Quantum energy of scalar vibrations on a two-dimensional net with coordination 5 and 6 at T = 1/10

The infinite net has sites A, B, C and D in each cell (r₁,r₂). The bonds are A–A(0,1), A–C(−1,0), A–D, A–D(0,−1), B–C, B–C(0,−1), B–C(0,1), B–D, B–D(0,−1), C–C(0,1), D–D(0,1) and their translates, where a bare letter means cell 0. Each site has one displacement u, with mass 2 on A and 1 on B, C, D. Bonds have energy ½κ(u − u′)², with κ = 1 on every bond. With ħ and Boltzmann's constant 1, bound W, the excess of the quantum over the classical mean energy per mode.

Bounds are rounded outwards (lower ones down, upper ones up), and the gaps between them come from the printed numbers.

W is the mean of g = T(y coth y − 1), y = 5√x, over the eigenvalues x = ω² of D, the matrix of force constants with each row divided by the mass of its site. As a sum of 2Tx/(x + ν²) over Matsubara frequencies ν, g(x) has derivatives of alternating sign. The absolute entries of D map the site weights (1, 3, 4, 3) to (17/2, 33, 42, 32), at most 11 times as much, so x ≤ 11.

Site A has two springs to mass 2 and three springs to mass 1, so Dᵢᵢ = 5/2 and (D²)ᵢᵢ = (5/2)² + 2×1/4 + 3×1/2 = 33/4.
Site B has five springs to mass 1, so Dᵢᵢ = 5 and (D²)ᵢᵢ = 5² + 5×1 = 30.
Site C has one spring to mass 2 and five springs to mass 1, so Dᵢᵢ = 6 and (D²)ᵢᵢ = 6² + 1/2 + 5×1 = 83/2.
Site D has two springs to mass 2 and four springs to mass 1, so Dᵢᵢ = 6 and (D²)ᵢᵢ = 6² + 2×1/2 + 4×1 = 41.

For k = 0, 1, …, the moments mₖ = ⟨xᵏ⟩ begin 1, 39/8, 483/16, 6633/32, 96147/64, 1437549/128, 21906093/256, 337956791/512. The means of (11 − x)xᵏ begin 49/8, 375/16, 3993/32, 49779/64, 677685/128, 9719985/256.

A Gauss, Radau or Lobatto rule replaces the spectrum by a few weighted nodes with the same moments up to order K, fixing none, one or both ends of x's range as nodes. The others are the roots of a polynomial that is orthogonal under the weight which vanishes at those ends. The rule integrates a Hermite interpolant of g, whose remainder has one sign, so rules with a node at 0 give lower bounds and the others upper bounds.
K = 1: Lobatto gives (49/88) g(0) + (39/88) g(11), so W ≥ 0.690.
   Gauss gives g(39/8), so W ≤ 1.004.
K = 2: Radau gives (137/644) g(0) + (507/644) g(161/26), so W ≥ 0.900.
   Radau gives 0.8538 g(375/98) + (411/2812) g(11) ≈ 0.750 + 0.228, so W ≤ 0.978.
K = 3: Lobatto gives 0.1566 g(0) + 0.7756 g(1331/250) + 0.067797 g(11) ≈ 0 + 0.8172 + 0.1056, so W ≥ 0.922.
   Gauss, from the roots of 274x² − 2565x + 4233, gives 0.4618 g(2.139) + 0.5382 g(7.222) ≈ 0.292 + 0.669, so W ≤ 0.961.
K = 4: Radau, from the roots of 2822x² − 30333x + 67842, gives 0.07603 g(0) + 0.4826 g(3.174) + 0.44136 g(7.5752) ≈ 0 + 0.3816 + 0.5632, so W ≥ 0.944.
   Radau, from the roots of 18344x² − 156966x + 226923, gives 0.3965 g(1.842) + 0.58205 g(6.714) + 0.021493 g(11) ≈ 0.2294 + 0.6959 + 0.0335, so W ≤ 0.959.
K = 5: Lobatto, from the roots of 302564x² − 3075796x + 6334649, gives 0.06408 g(0) + 0.4476 g(2.869) + 0.4809 g(7.296) + 0.007450 g(11) ≈ 0 + 0.3343 + 0.6014 + 0.0116, so W ≥ 0.9473.
   Gauss, from the roots of 3588x³ − 46972x² + 164943x − 129855, gives 0.21626 g(1.106) + 0.40888 g(4.204) + 0.374864 g(7.78128) ≈ 0.0921 + 0.3783 + 0.4854, so W ≤ 0.9558.

Gaps are relative to the last row's midpoint, W ≈ 0.954, and some odd K are skipped.
K | W ≥ | W ≤ | gap/W
6 | 0.9513 | 0.9554 | 0.43%
7 | 0.9519 | 0.9546 | 0.28%
8 | 0.9528 | 0.9544 | 0.17%
10 | 0.95341 | 0.95399 | 0.061%
12 | 0.95360 | 0.95384 | 0.025%
14 | 0.953681 | 0.953777 | 0.010%
16 | 0.953708 | 0.953749 | 0.0043%
18 | 0.953721 | 0.953739 | 0.0019%
20 | 0.9537261 | 0.9537332 | 0.00074%
These rules and 20 exact moments took 0.2 s. The Wigner–Kirkwood series begins 65/16 − 4025/96 + 460625/672 − 11128125/896 ≈ −11772, with growing terms. At K = 8, knowing only x ≤ 22 gives W ≤ 0.9545, and having no ceiling W ≤ 0.9546, which multiply the gap by 1.1 and 1.1.

The derivatives of √x and ln x alternate too, so the K = 20 rules put the zero-point energy per mode at 1.05317 ≤ ⟨ω⟩/2 ≤ 1.05350. For the classical free energy T⟨ln(ω/T)⟩ they give only the upper bound 0.2978, since the lower rule has a node at ω = 0.